Exactly solvable pieces for the mixed-spin (1/2, 1) Heisenberg model on a bond-depleted simple cubic lattice, J = (1, 1)

Spins 1/2 (A sites) and 1 (B sites) sit on an infinite simple cubic lattice with 1/4 of its bonds removed. Its 3D cell has four sites (A1 to A3, B), and B(0,1,0) is B shifted by (0,1,0) cells. Each cell's nine bonds form two symmetry classes:
class 1, J₁ = 1: A1–B, A2–B, A3–B(0,1,0) (making three-arm stars)
class 2, J₂ = 1: A1–A2(0,0,1), A1–A2(1,1,1), A1–A3, A1–A3(1,0,1), A2–A3, A2–A3(0,−1,−1) (making a connected net)
H = Σ J Sᵢ·Sⱼ counts each bond once, with ħ = 1. Bound the ground-state energy per site, e.

Decimal bounds are rounded outwards (lower ones down, upper ones up). Gaps and percentages come from the printed numbers.

Let cₖ be the mean of ⟨S·S⟩ over class k. The classes have 3/4 and 3/2 bonds per site, so e = (3/4)c₁ + (3/2)c₂. An operator inequality on a small piece, averaged over its symmetry copies, constrains c₁ and c₂ in any state. Minimizing e under such constraints gives a lower bound. A piece's sites are numbered as listed, and a sum of spins shares its letter with its quantum number.

Single bonds allow −1 ≤ c₁ ≤ 1/2 for spins 1/2 and 1 and −3/4 ≤ c₂ ≤ 1/4 for spins 1/2 and 1/2, so e ≥ −15/8, with the optimum c = (−1, −3/4).

Stars.
(a) On the three-arm star {B, A1, A2, A3(0,−1,0)}, K = S₂+S₃+S₄ and T = S₁+K give S₁·K = (1/2)T(T+1) − (1/2)K(K+1) − 1, with minimum −5/2 at (K, T) = (3/2, 1/2) (next −1 at (1/2, 1/2) and (3/2, 3/2), then 1/2 at (1/2, 3/2)). Its three bonds of class 1 give 3c₁ ≥ −5/2, which the last optimum's −3 violates.
(b) On the five-arm star {A1, A3, A2(0,0,1), A3(1,0,1), A2(1,1,1), B}, K = S₂+…+S₆ and T = S₁+K give S₁·K = (1/2)T(T+1) − (1/2)K(K+1) − 3/8, with minimum −2 at (K, T) = (3, 5/2) (next −3/2 at (2, 3/2), then −1 at (1, 1/2)). Its bonds 1–6 (class 1) and 1–2, 1–3, 1–4, 1–5 (class 2) give c₁ + 4c₂ ≥ −2, which the last optimum's −4 violates.
By (a) and (b), e = (1/8)(3c₁) + (3/8)(c₁ + 4c₂) ≥ −5/16 − 3/4 = −17/16, now at c = (−5/6, −7/24).

Complete multipartite pieces.
(c) On the square {A1, A2, A3, B} (opposite corners first), K = S₁+S₂, L = S₃+S₄ and T = K+L give K·L = (1/2)T(T+1) − (1/2)L(L+1) − (1/2)K(K+1), with minimum −5/2 at (K, L, T) = (1, 3/2, 1/2) (next −1 at (1, 1/2, 1/2) and (1, 3/2, 3/2)). Its bonds 1–4, 2–4 (class 1) and 1–3, 2–3 (class 2) give 2c₁ + 2c₂ ≥ −5/2, which the last optimum's −9/4 satisfies.
They gain nothing, as c = (−5/6, −7/24) still satisfies the one inequality kept for these pieces.

Trial states give upper bounds.
Put A3 and B down and A1 and A2 up, reversing with each step along the first, second or third axis. Then 3 of 3 and 6 of 6 bonds are antiparallel, so c = (−1/2, −1/4) and e ≤ −3/4 = −0.75.
On each antiparallel bond, with i up and j down, now apply exp(−2iθ SˣᵢSʸⱼ), and write s = sin θ, u = cos θ. These gates commute, and a partner of spin S shortens a site's mean spin by u^(2S). Summing 2S over a site's partners gives m = 6 (A1, A2, A3) and 3 (B). With g = uᵐ⁻¹, a gated bond's ⟨S·S⟩ is multiplied by gᵢgⱼ + s(gᵢ + gⱼ):
  c₁ = −(1/2)u⁷ − (1/2)su² − (1/2)su⁵
  c₂ = −(1/4)u¹⁰ − (1/2)su⁵
At s = 0.2, c ≈ (−0.61973, −0.29414) and e ≤ −0.9060.

Each row keeps the pieces above it, except in the last column. Gaps run from the exact fractions above to the −0.9060 of the gated state, relative to its magnitude.
pieces added | inequalities kept for these pieces (the strongest for each left side) | e ≥ | gap | e ≥ from these and single bonds
single bonds | 4 | −1.8750 | 107% | −1.8750
stars | 6 | −1.0625 | 17% | −1.0625
complete multipartite pieces | 1 | −1.0625 | 17% | −1.5000
The last column also rests on:
  for complete multipartite pieces, e = (3/4)c₂ + (3/8)(2c₁ + 2c₂) ≥ −9/16 − 15/16 = −3/2
Of the inequalities kept in all rows together, four aren't printed above, as no bound in the table needs them.

So −1.0625 ≤ e ≤ −0.9060. The gated state leaves slack 0.6408 in (a) and 0.2037 in (b). Multiplied by 1/8 and 3/8, that is 51% and 49% of the gap of 0.1565. With e ≤ −0.9060, the inequalities above force −0.834 ≤ c₁ ≤ −0.416; −0.396 ≤ c₂ ≤ −0.187.